Ising model on the oblique lattice: how to share the energy among clusters

The infinite oblique lattice consists of the integer points (x, y), with metric R² = 3x² + 2xy + 4y². Each site has a spin σ = ±1, and H = Σ J σᵢσⱼ, counting each pair once, with couplings labelled by symmetry class.

class | R² | example | pairs per site
1 | 3 | (0,0) to (1,0) | 1
2 | 4 | (0,0) to (0,1) | 1
3 | 5 | (1,0) to (0,1) | 1
4 | 9 | (0,0) to (1,1) | 1

Bound the ground-state energy per site, E₀, for (J₁, J₂, J₃, J₄) = (5, 5, 4, −1), (12, 7, 9, −1) and (4, 1, 4, −3).

With spatial averages C = ⟨σᵢσⱼ⟩, the energy per site is E = J₁C₁ + J₂C₂ + J₃C₃ + J₄C₄. If a cluster's energy ε averages to E over its symmetry images, then E₀ ≥ min ε. Equal shares divide each coefficient by the number of such terms in the cluster. Optimized shares, from a linear program, move weight between terms that are congruent under the lattice's symmetries. Consistent marginals also allow differences of congruent products that are not in H, which average to zero too. Every bound is checked exactly on all states. The clusters need not be nested, and a site's letter also stands for its value.

sites | cluster | terms in C₁, C₂, C₃, C₄ | states up to symmetry
4 | a (0,0), b (1,0), c (0,1), d (1,1) | 2, 2, 1, 1 | 10
5 | a (0,−1), b (−1,0), c (0,0), d (1,0), e (0,1) | 2, 2, 2, 2 | 20
7 | a (1,0), b (2,0), c (0,1), d (1,1), e (2,1), f (0,2), g (1,2) | 4, 4, 4, 2 | 72
9 | a (0,0), b (1,0), c (2,0), d (0,1), e (1,1), f (2,1), g (0,2), k (1,2), l (2,2) | 6, 6, 4, 4 | 272
10 | a (0,0), b (1,0), c (2,0), d (−1,1), e (0,1), f (1,1), g (2,1), k (−1,2), l (0,2), m (1,2) | 7, 6, 6, 4 | 528

The 4-site cluster can be checked by hand. The table below lists its states up to symmetry and a flip of all spins, with their sums of the terms in C₁, C₂, C₃, C₄, and their energies.
For (5, 5, 4, −1), equal shares for (C₁, C₂, C₃, C₄) are (5/2, 5/2, 4, −1), which gives ε₁ ≥ −7.
For (12, 7, 9, −1), equal shares are (6, 7/2, 9, −1), which gives ε₂ ≥ −13.
For (4, 1, 4, −3), equal shares are (2, 1/2, 4, −3), which gives ε₃ ≥ −7.

abcd | sums of its terms | 2ε₁ | 2ε₂ | 2ε₃
++++ | 2, 2, 1, 1 | 26 | 54 | 12
+++− | 0, 0, 1, −1 | 10 | 20 | 14
++−+ | 0, 0, −1, 1 | −10 | −20 | −14
++−− | 2, −2, −1, −1 | −6 | −6 | 4
+−+− | −2, 2, −1, −1 | −6 | −26 | −8
+−−+ | −2, −2, 1, 1 | −14 | −22 | −8

For (5, 5, 4, −1), take σ = −1 only where x + y ≡ 0 mod 2 (2-site cell). Its moments (C₁, C₂, C₃, C₄) are (−1, −1, 1, 1), so E₀ ≤ −7. The table gives a lowest state of each cluster under equal shares, and its lower bounds. Gaps, in brackets, are relative to the ordering energy (a uniformly random configuration’s energy minus this one’s), 7. Consistent marginals gain nothing over optimized shares on these clusters. An entry “same” repeats the bound to its left.

sites | lowest state | equal | optimized
4 | +−−+ | −7 | same
5 | ++−++ | −7 | same
7 | +−−+++− | −8 (14%) | −7
9 | +−+−+−+−+ | −7 | same
10 | +−+−++−+−+ | −53/7 (8.2%) | −7

So E₀ = −7. On 7 sites equal shares pick +−−+++−, which, averaged over the cluster's symmetries, gives ⟨be⟩ = −1 but ⟨ad⟩ = 0, although these are congruent.

For (12, 7, 9, −1), take σ = −1 only where x ≡ 0 mod 2 (2-site cell). Its moments are (−1, 1, −1, −1), so E₀ ≤ −13. Gaps, in brackets, are relative to the ordering energy, 13. Consistent marginals gain nothing over optimized shares on these clusters.

sites | lowest state | equal | optimized
4 | +−+− | −13 | same
5 | +−+−+ | −13 | same
7 | +−−+++− | −15 (15%) | −13
9 | +−+++−−+− | −13 | same
10 | +−+−++−+−+ | −313/21 (15%) | −13

So E₀ = −13.

For (4, 1, 4, −3), take σ = −1 only where x − y ≡ 0, 1 mod 4 (4-site cell). Its moments are (0, 0, −1, 1), so E₀ ≤ −7. Gaps, in brackets, are relative to the ordering energy, 7. Consistent marginals gain nothing over optimized shares on these clusters.

sites | lowest state | equal | optimized
4 | ++−+ | −7 | same
5 | +−++− | −7 | same
7 | +−−+++− | −15/2 (7.1%) | −7
9 | ++−−++−−+ | −7 | same
10 | +−+−++−+−+ | −158/21 (7.5%) | −7

So E₀ = −7.

The linear programs for the two largest clusters took 0.1 s on 9 sites and 0.2 s on 10 sites.